Random springs in a harmonic triangular superlattice: the zero-point energy

Atoms of mass 1 (A) and 2 (B) on the infinite triangular superlattice (a triangular lattice with A on one of its three sublattices and B on the others) have one displacement x each. An A site (1/3 of all) has 6 AB bonds, and a B site has 3 AB bonds and 3 BB bonds. A bond costs ½K(x_i − x_j)², with K = 2 (AB) and 1 (BB). Independently, with probability 1/2, each BB bond has its stiffness multiplied by 3.
Bound the quantum ground-state energy per atom, e, with ħ = 1.

Bounds and ranges, including those in percent, are rounded outwards (lower ends down, upper ends up). Gaps and other percentages come from the printed bounds.

Let ξ = 1 or 3 be the factor on a BB bond's stiffness, so that ξ_k = ⟨ξᵏ⟩ = 2, 5, 14, 41. With D the force-constant matrix in mass-weighted coordinates, e = ½ tr √D per atom. This is 1.24299 to 1.24303 if every ξ = 1, and 1.44299 to 1.44303 if every ξ = 3. It is jointly concave in the ξ's and, as a trace norm, jointly convex in their square roots. By Jensen's inequality, the uniform crystal with ξ = 2 gives e ≤ 1.3500, and that with ξ = 1.866 ≤ ⟨√ξ⟩² gives e ≥ 1.3365. Raising one ξ lowers D^(−1/2), and with it the slope of e in any other, so e is also concave in the probability. Two pure domains thus give e ≥ 1/2 × 1.24299 + 1/2 × 1.44299 ≥ 1.3429.

At most μ₀ = 1 mode per atom can have ω > 0. The moments μ_k = tr Dᵏ per atom are sums over closed walks on the springs. Staying on one has the weight K(1/m_i + 1/m_j), and stepping to another at the same atom ±K/m. Using one BB bond j times brings a factor ξ_j:
μ₁ = 6 + ξ₁ = 8
μ₂ = 62 + 6ξ₁ + ξ₂ + ξ₁² = 83
μ₃ = 774 + 33ξ₁ + 9ξ₂ + 9ξ₁² + ξ₃ + 3ξ₁ξ₂ + ½ξ₁³ = 969
μ₄ = 10150 + 252ξ₁ + 62ξ₂ + 54ξ₁² + 12ξ₃ + 36ξ₁ξ₂ + 6ξ₁³ + ξ₄ + 4ξ₁ξ₃ + (9/4)ξ₂² + (7/2)ξ₁²ξ₂ = 48141/4

Now 2e sums ω over the modes, and μ_k sums ω²ᵏ. By Hölder's inequality, e ≤ ½√(μ₀μ₁) ≤ 1.4143 and e ≥ ½√(μ₁³/μ₂) ≥ 1.2418. Polynomials that are nonnegative for ω ≥ 0 and have no odd power beyond ω, summed over the modes, do better:
(ω − 2)²(ω − 4)²(ω² + 12ω + 44) = ω⁶ − 48ω⁴ + 1200ω² − 3456ω + 2816 ≥ 0, so 6912e ≤ 2816μ₀ + 1200μ₁ − 48μ₂ + μ₃, or e ≤ 1.3601.
ω(ω − 3)⁴(ω³ + 12ω² + 52.2ω + 86.4) = ω⁸ − 37.8ω⁶ + 567ω⁴ − 5103ω² + 6998.4ω ≥ 0, so 13996.8e ≥ 5103μ₁ − 567μ₂ + 37.8μ₃ − μ₄, or e ≥ 1.3114.

Such polynomials with n double roots need the moments up to μ_2n, and the best roots are Gauss nodes. The moments are exact, from an expansion in the fluctuations of ξ with the listed number of terms.
n | μ_2n/μ_(2n−1) | terms | e ≥ | e ≤ | gap/upper bound | seconds from n − 1 to n
2 | 12.4 | 107 | 1.323 | 1.357 | 2.5% | 0.003
3 | 13.1 | 564 | 1.3371 | 1.3494 | 0.91% | 0.005
4 | 13.5 | 2895 | 1.3414 | 1.3476 | 0.46% | 0.01
5 | 13.7 | 14535 | 1.3435 | 1.3468 | 0.25% | 0.06
6 | 13.8 | 70476 | 1.34443 | 1.34641 | 0.15% | 0.3
8 | 14.0 | 1575096 | 1.34524 | 1.34615 | 0.068% | 10
In all, 1.34524 ≤ e ≤ 1.34615.

The random mixture lies 0.16% to 0.24% above two pure domains. At other probabilities, with n = 7:
probability | μ₁ | μ₂ | e ≥ | e ≤ | excess over domains
0.1 | 7.2 | 72.44 | 1.26303 | 1.26441 | at most 0.12%
0.25 | 7.5 | 76.25 | 1.29414 | 1.29554 | 0.08% to 0.20%
0.75 | 8.5 | 90.25 | 1.39428 | 1.39549 | 0.08% to 0.18%
0.9 | 8.8 | 94.84 | 1.42320 | 1.42434 | 0.01% to 0.10%